Bounds on the lowest ²B₂ and ⁴B₂ levels of He₂H₂³⁺ (R × 2R rectangle, R = 1.5 bohr)

Three electrons move in the continuum around fixed nuclei: He(1), He(2), H(1) and H(2) go round a rectangle, whose side He(1)–He(2) is R and whose side He(2)–H(1) is 2R, where R = 1.5. In atomic units Ĥ = h₁ + h₂ + h₃ + 1/r₁₂ + 1/r₁₃ + 1/r₂₃, with h = −∇²/2 − 2/r_He(1) − 2/r_He(2) − 1/r_H(1) − 1/r_H(2). Energies omit the nuclear repulsion, 1/1.5 + 4/1.5 + 2·2/3 + 2·2/3.354 ≈ 5.859. The point group is C2v, with He(1) at (0, −0.75, −1.00), He(2) at (0, 0.75, −1.00), H(1) at (0, 0.75, 2.00) and H(2) at (0, −0.75, 2.00). In each of the sectors ²B₂ (transforming like y) and ⁴B₂, the levels are E₀ ≤ E₁ ≤ …, with each multiplet counted once. Enclose E₀.

Bounds are rounded outwards (lower ones and ρ down, upper ones up). Percentage gaps come from the printed numbers.

The simplest bound unites the centres. With the hydrogen-like g_A = −∇²/2 − 6/r_A, h = (1/3)g_He(1) + (1/3)g_He(2) + (1/6)g_H(1) + (1/6)g_H(2), so dropping the repulsion and filling each g's shells gives at least −40.5 for doublets (1s² 2s) and −27 for quartets (1s 2s 2p). The states of h below −0.839 are counted by the eigenvalues above 1 of its Birman–Schwinger kernel. Expanding that in 2024 Sturmians, with a bound on the rest, shows that eigenvalue number 29 is at most 0.988, so there are only 28: 12×a₁ + 7×b₂ + 6×b₁ + 3×a₂. Gaussian orbitals |i⟩ approximate those, and 3×b₂ + 2×b₁ + 4×a₁ + a₂ more allow for correlation. Bounds on their residuals prove h ≥ Σ eᵢ|i⟩⟨i| − 0.839(1 − P), where P projects on all 38. These are the main ones used below, with their radius about the centre of charge, their mean inverse distance from each kind of centre (which shows where they sit) and their e:

orbital | √⟨r²⟩ | ⟨1/r_He(1)⟩ | ⟨1/r_H(1)⟩ | e
1a₁ | 1.36 | 1.39 | 0.32 | −4.298
1b₂ | 1.51 | 1.43 | 0.32 | −3.452
2a₁ | 1.97 | 0.43 | 0.87 | −2.637
1b₁ | 1.91 | 0.65 | 0.33 | −2.174
3a₁ | 2.1 | 0.59 | 0.56 | −2.095
2b₂ | 2.3 | 0.41 | 0.69 | −1.912
4a₁ | 2.6 | 0.55 | 0.32 | −1.800
5a₁ | 2.4 | 0.62 | 0.33 | −1.616
1a₂ | 2.6 | 0.49 | 0.31 | −1.491
3b₂ | 3.1 | 0.49 | 0.32 | −1.469

Without repulsion a configuration has its bare energy, the sum of its e. Bazley's projection restores part of the repulsion: by Cauchy–Schwarz, 1/r₁₂ is at least the operator that is (Q r₁₂ Q)⁻¹ on a set Q of orbital pairs and 0 elsewhere. One use of it is to split Ĥ into pairs, as half the sum of hᵢ + hⱼ + 2/rᵢⱼ. Each term is then above −6.529 (³B₂) as a triplet and −6.904 (¹A₁) as a singlet. That gives (3/4)(−6.529 − 6.904) ≥ −10.075 for doublets, which have on average 3/2 pairs of each kind, and (3/2)(−6.529) ≥ −9.794 for quartets, whose three pairs are all triplets. With the three projected repulsions kept together, a state with an electron outside P is only known to lie above the other two electrons' bound plus that electron's −0.839. That is a ceiling on the bounds, at −7.685 − 0.839 = −8.524 for doublets and −7.126 − 0.839 = −7.965 for quartets. With all pairs in Q, the sectors with the lowest bounds are:

sector | lowest configuration | bare | configurations | E₀ ≥
²B₂ | (1a₁)² 1b₂ | −4.298 − 4.298 − 3.452 = −12.048 | 4714 | −9.652
²A₁ | (1a₁)² 2a₁ | −4.298 − 4.298 − 2.637 = −11.233 | 4880 | −9.579
²B₁ | (1a₁)² 1b₁ | −4.298 − 4.298 − 2.174 = −10.770 | 4424 | −8.819
²A₂ | (1a₁)² 1a₂ | −4.298 − 4.298 − 1.491 = −10.087 | 4260 | ceiling
⁴B₂ | 1a₁ 1b₂ 2a₁ | −4.298 − 3.452 − 2.637 = −10.387 | 2172 | −9.031
⁴A₁ | 1a₁ 1b₂ 2b₂ | −4.298 − 3.452 − 1.912 = −9.662 | 2144 | −8.355
⁴A₂ | 1a₁ 1b₂ 1b₁ | −4.298 − 3.452 − 2.174 = −9.924 | 2056 | −8.281
⁴B₁ | 1a₁ 1b₂ 1a₂ | −4.298 − 3.452 − 1.491 = −9.241 | 2064 | ceiling

The next bare energies in ²B₂ are (1a₁)² 2b₂ at −10.508, 1a₁ 1b₂ 2a₁ at −10.387 and (1a₁)² 3b₂ at −10.065. The next bare energies in ⁴B₂ are 1a₁ 1b₂ 3a₁ at −9.845, 1a₁ 1b₂ 4a₁ at −9.550 and 1a₁ 1b₂ 5a₁ at −9.366. With Q limited to pairs of the lowest orbitals (50 s in all), the ceiling and the first two levels' bounds are:

orbitals | ²B₂ ceiling | E₀ ≥ | E₁ ≥ | ⁴B₂ ceiling | E₀ ≥ | E₁ ≥
2 | −8.600 | −9.827 | −9.811 | −8.012 | −9.811 | −9.269
3 | −8.598 | −9.826 | −9.672 | −8.012 | −9.269 | −9.090
4 | −8.595 | −9.823 | −9.669 | −8.012 | −9.269 | −9.090
6 | −8.591 | −9.816 | −9.222 | −8.011 | −9.090 | −8.973
9 | −8.574 | −9.782 | −9.205 | −7.997 | −9.076 | −8.547
13 | −8.571 | −9.766 | −9.052 | −7.993 | −9.066 | −8.380
28 | −8.562 | −9.745 | −9.044 | −7.987 | −9.057 | −8.287
33 | −8.551 | −9.720 | −9.034 | −7.981 | −9.048 | −8.267
38 | −8.524 | −9.652 | −9.016 | −7.965 | −9.031 | −8.246

For a normalized ψ of K symmetrized correlated Gaussians, λ = ⟨Ĥ⟩ is an upper bound and r = (Ĥ − λ)ψ is the residual. If λ < ρ ≤ E₁, then (Ĥ − E₀)(Ĥ − ρ) ≥ 0, which gives Temple's E₀ ≥ λ − ‖r‖²/(ρ − λ). Even with half its kinetic energy, h is certified to stay above −7. So with T the electrons' kinetic energy and any s > 0, Ĥ + c ≥ (T + s)/2 for c = 21 + s/2. Dividing the product by Ĥ + c discounts the residual's short wavelengths, and gives the weighted bound E₀ ≥ λ − μ(ρ + c)/(ρ − λ) for a certified μ ≥ 2⟨r|(T + s)⁻¹|r⟩. Both norms are rounded up far enough to cover the rounding of λ.

²B₂ has ρ = −9.016, s = 5 and c = 23.5:

K | λ | ‖r‖² | μ | Temple's bound | weighted bound | seconds
2 | −9.280 | 11.4 | 0.303 | −52.5 | −25.904 | 0.2
4 | −9.398 | 8.73 | 0.166 | −32.3 | −15.693 | 0.6
8 | −9.472 | 6.57 | 0.0655 | −23.9 | −11.553 | 1.2
16 | −9.503 | 4.36 | 0.0292 | −18.46 | −10.372 | 3.2
32 | −9.514 | 2.55 | 0.0118 | −14.64 | −9.858 | 8.5
64 | −9.5197 | 1.66 | 0.00335 | −12.82 | −9.6161 | 33
128 | −9.5210 | 0.789 | 0.000872 | −11.09 | −9.5461 | 120

In the last row ρ − λ = 0.5050, so the weighted bound subtracts 0.000872·14.484/0.5050 ≤ 0.0251.

⁴B₂ has ρ = −8.246, s = 5 and c = 23.5:

K | λ | ‖r‖² | μ | Temple's bound | weighted bound | seconds
2 | −8.796 | 10.1 | 0.239 | −27.2 | −15.425 | 0.2
4 | −8.909 | 6.76 | 0.102 | −19.2 | −11.256 | 0.5
8 | −8.948 | 4.83 | 0.0483 | −15.83 | −9.998 | 1.0
16 | −8.973 | 3.04 | 0.0182 | −13.16 | −9.355 | 2.8
32 | −8.981 | 2.08 | 0.00747 | −11.82 | −9.137 | 8.1
64 | −8.9841 | 1.11 | 0.00187 | −10.49 | −9.0228 | 29
128 | −8.98488 | 0.575 | 0.000484 | −9.764 | −8.99488 | 110

In the last row ρ − λ = 0.73888, so the weighted bound subtracts 0.000484·15.254/0.73888 ≤ 0.01000.

Here are the lower bounds together. In brackets is each one's gap to the best upper bound, relative to the ionization energy (the ion's ground energy, from a separate trial function, less this level's upper bound: −7.624 + 9.521 = 1.897 for ²B₂) and the mean electron repulsion (1.298 for ⁴B₂).

method | ²B₂ | ⁴B₂
united centres | −40.5 (1633%) | −27 (1388%)
bare | −12.048 (133%) | −10.387 (108%)
pairs | −10.075 (29%) | −9.794 (62%)
Bazley, 38 orbitals | −9.652 (6.9%) | −9.031 (3.6%)
Temple | −11.09 (83%) | −9.764 (60%)
weighted | −9.5461 (1.3%) | −8.99488 (0.77%)
E₀ ∈ | [−9.5461, −9.5210] | [−8.99488, −8.98488]

⁴B₂ − ²B₂ is in [0.52612, 0.56122], and the first row whose bound on ⁴B₂ proves that order is "Bazley, 38 orbitals". Adding at least 5.859 for the centres puts ²B₂ above −3.688, at least 1.159 above separated ground-state He + He⁺ + H⁺ + H⁺ (at most −(2 − 5/16)² − 2 ≤ −4.847, by a screened 1s² trial function). Adding at least 5.859 for the centres puts ⁴B₂ above −3.136, at least 1.364 above separated ground-state He⁺ + He⁺ + H + H⁺ (−2 − 2 − 1/2 = −4.5). With only ²A₁ ≥ −9.579 from Bazley's projection, this does not prove ²B₂ to be the lowest doublet. The lowest quartet is ⁴B₂, as the same methods give ⁴A₁ ≥ −8.355, ⁴A₂ ≥ −8.281 and at least −7.965 in every other sector. The last trial functions have these means, which are not bounds (Σ runs over the electrons or their pairs, and equivalent centres are averaged):

state | kinetic energy | r₁₂ | Σ1/rᵢⱼ | Σ1/r_He(1) | Σ1/r_H(1)
²B₂ | 5.333 | 1.70 | 2.254 | 3.786 | 0.982
⁴B₂ | 5.346 | 2.72 | 1.298 | 3.099 | 1.616